Two protons and three neutrons in the 0f7/2 shell with an attraction in J = 2 pairs alone: bounds on the lowest I = 3/2, T = 1/2 level

Two protons and three neutrons occupy one j = 7/2 orbit, a finite basis of 16 states. In MeV,
H = −n₂,
where n_J counts the pairs of angular momentum J = 0, …, 7 (isospin 1 for even J, 0 for odd). The lowest level thus has as many J = 2 pairs as its quantum numbers permit. Bound E, the lowest of the six levels with total spin I = 3/2 and isospin T = 1/2.

Bounds are rounded outwards (lower ones down, upper ones up). Gaps and percentages come from the printed numbers.

⟨H⟩ depends only on the mean n_J ≥ 0, so minimizing it under any conditions that every state obeys bounds E from below. There are 5·4/2 = 10 pairs, so E ≥ 10·(−1) = −10. Written as a sum over pairs, T² fixes Y = n₀ + n₂ + n₄ + n₆ at T(T + 1)/2 + 3·5·3/8 = 6. Likewise I² fixes X = 2 n₁ + 6 n₂ + 12 n₃ + 20 n₄ + 30 n₅ + 42 n₆ + 56 n₇ at I(I + 1) + 5·3·j(j + 1) = 15/4 + 945/4 = 240. These sum rules give −6.00, at n₂ = 6, n₅ = 10/13 and n₇ = 42/13.

The square of the rank-k multipole operator (k = 2, …, 7) can't be negative. Recoupled into pairs, it is G_k = 5 + 2 Σ R_k(J) n_J ≥ 0, with R_k(J) = −8(−1)^J{7/2 7/2 J; 7/2 7/2 k} (a 6j symbol). The isovector one (k ≥ 1) is G′_k = 15 + 2 (Σ_(J even) − 3 Σ_(J odd)) R_k(J) n_J ≥ 0. The SO(5) quasi-spin Casimir gives n₀ = [(5 − v)(17 − v)/4 + t(t + 1) − 3/4]/8 at seniority v and reduced isospin t. State counting allows (v, t) = (3, 3/2), (3, 1/2) and (5, 1/2), with n₀ = 5/4, 7/8 and 0, so n₀ ≤ 5/4.

Of these 14 inequalities the minimum violates two. Each step imposes the violated one that raises the bound most.
1. G′₁ = 15 − (126 n₀ − 354 n₁ + 102 n₂ − 234 n₃ + 46 n₄ − 18 n₅ − 42 n₆ + 294 n₇)/63 is −67/7 there. Imposing G′₁ ≥ 0 gives E ≥ −4.96, at n₂ = 317/64, n₅ = 71/32, n₆ = 67/64 and n₇ = 57/32. In its place, G₇ (which was −0.57) would give −5.99.
Now all 14 hold. The linear program's multipliers give a certificate, in which no term after the first is negative in this sector. Using Σ n_J = 10,
H = −317/64 + (7/6) n₀ + (11/18) n₄ + (7/64) G′₁ − (7/24) (Y − 6) + (1/48) (X − 240) ≥ −317/64.
Leaving out one group at a time, the linear program falls to −5.99 without the G′_k, and can spare seniority, the even-rank G_k or the odd-rank G_k.

Trial states in this sector bound E from above. One of greatest G₂, with n_J ≈ 0.73, 0.78, 2.29, 0.56, 1.60, 0.81, 1.38, 1.85, gives E ≤ −2.28. The best I = 3/2, T = 1/2 vector in 128 determinants (50 ms), with n_J ≈ 0.04, 0.34, 3.59, 0.51, 0.67, 1.90, 1.70, 1.25, gives E ≤ −3.59. The best vector's excess of 1.37 MeV over −4.96 comes from the certificate's terms (multiplier times value in the unrounded state), led by (7/64)·8.26 for G′₁ (66%), (11/18)·0.669 for n₄ (30%) and (7/6)·0.0414 for n₀ (4%).

For O of the form a†a†a† (T1) or a†a†a (T2), the three-body terms of O†O + OO† ≥ 0 cancel, which leaves 37 matrix conditions on the n_J, of size ≤ 8. Another minimum of the linear program violates eleven, above all T2 at rank 7/2 and isospin 1/2. That one implies −7 n₀ + 34 n₁ − 3 n₂ + 8 n₃ + 2 n₄ + 3 n₅ + 5 n₆ − 3 n₇ ≥ 0, where step 1 has −8.3, and this cut alone gains nothing. With all 37, a minimum (uncertified) has n_J ≈ 0.00, 0.57, 4.57, 0.85, 0.00, 0.13, 1.43, 2.45.
conditions | E ≥ | gap | time
sum rules | −6.00 | 96% | <1 ms
linear program | −4.96 | 54% | 2 ms
+ T1 | −4.96 | 54% | 30 ms
+ T2 | −4.58 | 39% | 80 ms
Gaps to the upper bound are shares of the 2.52 MeV of binding below −1.07, the mean energy of all T = 1/2 states. So −4.58 ≤ E ≤ −3.59 MeV, with the lower bound from the T2 row, whose own certificate isn't printed.

Adding ⟨H⟩ ≤ −3.59 and extremizing each n_J encloses its mean in the true lowest state.
J | linear program | + T1, T2
0 | 0.00 to 1.17 | 0.00 to 0.89
1 | 0.00 to 1.98 | 0.00 to 1.36
2 | 3.59 to 4.96 | 3.59 to 4.58
3 | 0.00 to 2.20 | 0.00 to 1.66
4 | 0.00 to 2.24 | 0.00 to 1.86
5 | 0.00 to 4.00 | 0.00 to 2.99
6 | 0.17 to 2.41 | 0.55 to 2.41
7 | 0.00 to 2.94 | 0.39 to 2.65
An average state of this isospin has n₂ = 15/14, so the lowest one has at least 3.3 times as many J = 2 pairs.